Weighted clusters for the transverse-field Ising antiferromagnet on the deltoidal trihexagonal lattice with centred squares, J = (1, 1, 1, 1, 1), h = 3

Spins 1/2 with Pauli matrices X, Y, Z sit on the infinite deltoidal trihexagonal lattice with centred squares. Its 2D cell has twelve sites (A, B1 to B3, C1, C2, D1 to D6), and B1(−1,1) is B1 shifted by (−1,1) cells. Each cell's 36 bonds form five symmetry classes:
class 1, J₁ = 1: A–B1, A–B1(−1,1), A–B2, A–B2(0,1), A–B3, A–B3(−1,0) (making a connected net)
class 2, J₂ = 1: B1–C1, B1–C2, B2–C1, B2–C2(−1,0), B3–C1(0,1), B3–C2 (making a connected net)
class 3, J₃ = 1: B1–D1, B1–D2, B1–D3, B1–D5, B2–D1, B2–D2(−1,0), B2–D4(−1,0), B2–D6(0,−1), B3–D3(0,1), B3–D4, B3–D5, B3–D6 (spokes, making a connected net)
class 4, J₄ = 1: C1–D1, C1–D3, C1–D6(0,−1), C2–D2, C2–D4, C2–D5 (spokes, making three-arm stars)
class 5, J₅ = 1: A–D1, A–D2(−1,1), A–D3(−1,1), A–D4(−1,0), A–D5, A–D6 (spokes, making six-arm stars)
H = Σ J ZᵢZⱼ − h Σ Xᵢ counts each bond once, with h = 3. Bound the ground-state energy per site, e.

Bounds are rounded outwards (lower ones down, upper ones up), and a tiny safety margin can shift even round values. Unless stated otherwise, gaps and percentages come from the printed numbers.

Let z₁, z₂, z₃, z₄, z₅ be the means of ⟨ZZ⟩ over each class and x(A), x(B), x(C), x(D) those of ⟨X⟩ over each letter's sites. Then e = 0.5 z₁ + 0.5 z₂ + z₃ + 0.5 z₄ + 0.5 z₅ − 0.25 x(A) − 0.75 x(B) − 0.5 x(C) − 1.5 x(D). A site's X term anticommutes with its half of its bonds, of norm 6 at an A site, 4 at a B site, 3 at a C site and 2 at a D site. Their squares add, so e ≥ −(1/12)√(3² + 6²) − (1/4)√(3² + 4²) − (1/6)√(3² + 3²) − (1/2)√(3² + 2²) ≥ −4.3189.

Any state bounds e from above. These repeat a unit along the given cell vectors, perhaps with commuting or disjoint gates on top, so that interval arithmetic can evaluate them on the infinite lattice.
optimized unit | repeated by | e ≤
twelve unentangled spins | (1,0) (0,1) | −3.0766
twelve spins with 36 commuting gates exp(−iθSᶻSᶻ), one a bond, in local axes | (1,0) (0,1) | −3.1813
one 12-site cluster | (1,0) (0,1) | −3.1489
one 12-site cluster joined by two 4-site gates | (1,0) (0,1) | −3.1805

For Anderson's cluster bound, spread one cell's total couplings, 6 for z₁, 6 for z₂, 12 for z₃, 6 for z₄, 6 for z₅, −3 for x(A), −9 for x(B), −6 for x(C) and −18 for x(D), over the matching terms in a cluster, to make an operator W. Averaged over its symmetry copies, ⟨W⟩ = 12e in the ground state, so e ≥ λ/12 for its lowest eigenvalue λ. The weights can be tuned, and other terms added with weights that cancel over equivalent places, since neither changes that average. These are five of 37 clusters tried with tuned weights, each the best trade-off of bound and simplicity in its size range, except IV, picked as a weaker contrast:
I, a triangle with three of its nine neighbours: B2, C1, D1, B1, A, D6(0,−1)
II, a class-2 bond with six of its ten neighbours: B1, C1, D1, D3, B2, B3(0,−1), A, A(1,−1)
III, a class-2 bond with nine of its ten neighbours: B1, C1, C2, D1, D3, D2, D5, A, A(1,−1), B2, B3(0,−1)
IV, B1 with its eight neighbours and two further sites: B1, C1, C2, A, A(1,−1), D4, D6(0,−1), D1, D2, D3, D5
V, B1 with its eight neighbours and four further sites: B1, C1, C2, A, A(1,−1), D1, D2, D3, D5, B2, B3, B2(1,0), B3(0,−1)

The table has certified lower bounds on e, with the number of free weights in brackets. The gap is from a row's best bound to the best trial state's energy, relative to that energy's magnitude, 3.1813.
cluster | sites | bonds by class | equal weights | tuned weights | added pair terms | added three-site terms | gap | seconds
I | 6 | 2+2+3+2+1 | −3.3515 | −3.3053 (7) | −3.2987 (17) | −3.2979 (55) | 3.7% | 0.4
II | 8 | 4+3+4+2+2 | −3.2894 | −3.2757 (4) | −3.2713 (13) | −3.2710 (61) | 2.8% | 1
III | 11 | 4+4+6+4+4 | −3.3007 | −3.2493 (10) | −3.2444 (39) | not run | 2.0% | 3
IV | 11 | 2+2+4+6+4 | −3.3045 | −3.2798 (2) | −3.2743 (10) | −3.2736 (35) | 2.9% | 4
V | 13 | 6+6+8+4+4 | −3.2740 | −3.2414 (4) | −3.2372 (13) | not run | 1.8% | 8
On V, tuned weights close 35% of the gap from −3.2740 and added pair terms 4.5%.

Number the sites of V from 1 to 13. Each row's terms share its weight evenly.
for | terms | equal weight | mean in a ground state of that W | tuned weight
z₁ | 1–4, 1–5 | 2 | −0.231 | 4.6
z₁ | 4–10, 4–11, 5–12, 5–13 | 4 | −0.266 | 1.4
z₂ | 1–2, 1–3 | 2 | −0.175 | 4.1
z₂ | 2–10, 2–13, 3–11, 3–12 | 4 | −0.202 | 1.9
z₃ | 1–6, 1–7, 1–8, 1–9 | 6 | −0.160 | 8.6
z₃ | 6–10, 7–12, 8–13, 9–11 | 6 | −0.138 | 3.4
z₄ | 2–6, 2–8, 3–7, 3–9 | 6 | −0.127 | 6
z₅ | 4–6, 4–9, 5–7, 5–8 | 6 | −0.131 | 6
x(A) | 4, 5 | −3 | 0.872 | −3
x(B) | 1 | −1.8 | 0.837 | −8.1
x(B) | 10, 11, 12, 13 | −7.2 | 0.922 | −0.9
x(C) | 2, 3 | −6 | 0.919 | −6
x(D) | 6, 7, 8, 9 | −18 | 0.944 | −18
Equal weights let x(B) be 0.837 on site 1 but 0.922 on the equivalent site 10. Tuning gives these two terms the weights −8.1 and −0.23, and both means become 0.885 in a mixture of the tuned W's lowest states. With these rounded weights, interval Cholesky factorization proves W ≥ −38.8962, so e ≥ −3.2414.

That optimum still tells apart operators that the lattice makes equivalent. Added terms equalize the sets (a) and (b) in turn, each the best of up to four tried, using two of the nine further free weights.
set | added terms | mean just before its turn | weight
(a) | Y₁Y₄, Y₁Y₅ | 0.163 | 0.78
(a) | Y₄Y₁₀, Y₄Y₁₁, Y₅Y₁₂, Y₅Y₁₃ | 0.123 | −0.78
(b) | Y₁Y₂, Y₁Y₃ | 0.129 | 1.06
(b) | Y₂Y₁₀, Y₃Y₁₁, Y₃Y₁₂, Y₂Y₁₃ | 0.105 | −1.06
The 13 earlier weights are now 5.31, 0.69, 5.08, 0.92, 9.05, 2.95, 6, 6, −3, −8.89, −0.11, −6, −18. With this rounding, W ≥ −38.8572, so e ≥ −3.2381, a gain of 0.0033. With unrounded weights, the two steps bring 57% and 43% of the gain. The table's −3.2372 comes from a separate certificate, with all 13 free weights tuned to seven decimals.

The best lower bound is the table's entry for V with added pair terms, whose certificate isn't printed. So −3.2372 ≤ e ≤ −3.1813, which is 0.1047 to 0.1606 below the unentangled state's −3.0766.
uncertified mean | optimum of cluster V | best trial state | difference × coefficient in e
z₁ | −0.2471 | −0.1953 | 0.0259
z₂ | −0.1936 | −0.1594 | 0.0171
z₃ | −0.0939 | −0.0938 | 0.0001
z₄ | −0.1386 | −0.1063 | 0.0162
z₅ | −0.1460 | −0.0877 | 0.0292
x(A) | 0.8697 | 0.8480 | 0.0054
x(B) | 0.8890 | 0.9020 | −0.0098
x(C) | 0.9162 | 0.9283 | −0.0061
x(D) | 0.9589 | 0.9737 | −0.0222
The last column adds up to 0.0558, which differs from cluster V's gap of 0.0559 owing to rounding.

Retuning cluster III, without added terms, at other values of h gives these bounds, beside some of its uncertified means:
h | e ≥ | x(A) | x(B) | x(C) | x(D)
0 | −1.0001 | 0.07 | −0.003 | 0.002 | −0.01
1 | −1.6016 | 0.35 | 0.37 | 0.51 | 0.94
2 | −2.3620 | 0.70 | 0.71 | 0.79 | 0.94
4 | −4.1915 | 0.94 | 0.93 | 0.96 | 0.97
5 | −5.1562 | 0.96 | 0.96 | 0.97 | 0.98
7 | −7.1149 | 0.98 | 0.98 | 0.99 | 0.99
Used as a trial state at another h, the original ground state has energy e + (−(1/12)x(A) − 0.25 x(B) − (1/6)x(C) − 0.5 x(D))(h − 3), which can't be below that row's bound. Since e ≤ −3.1813, h = 7 gives (1/12)x(A) + 0.25 x(B) + (1/6)x(C) + 0.5 x(D) ≤ (−7.1149 + 3.1813)/(−4) ≤ 0.984 and h = 2 gives (1/12)x(A) + 0.25 x(B) + (1/6)x(C) + 0.5 x(D) ≥ (−2.3620 + 3.1813)/1 ≥ 0.819.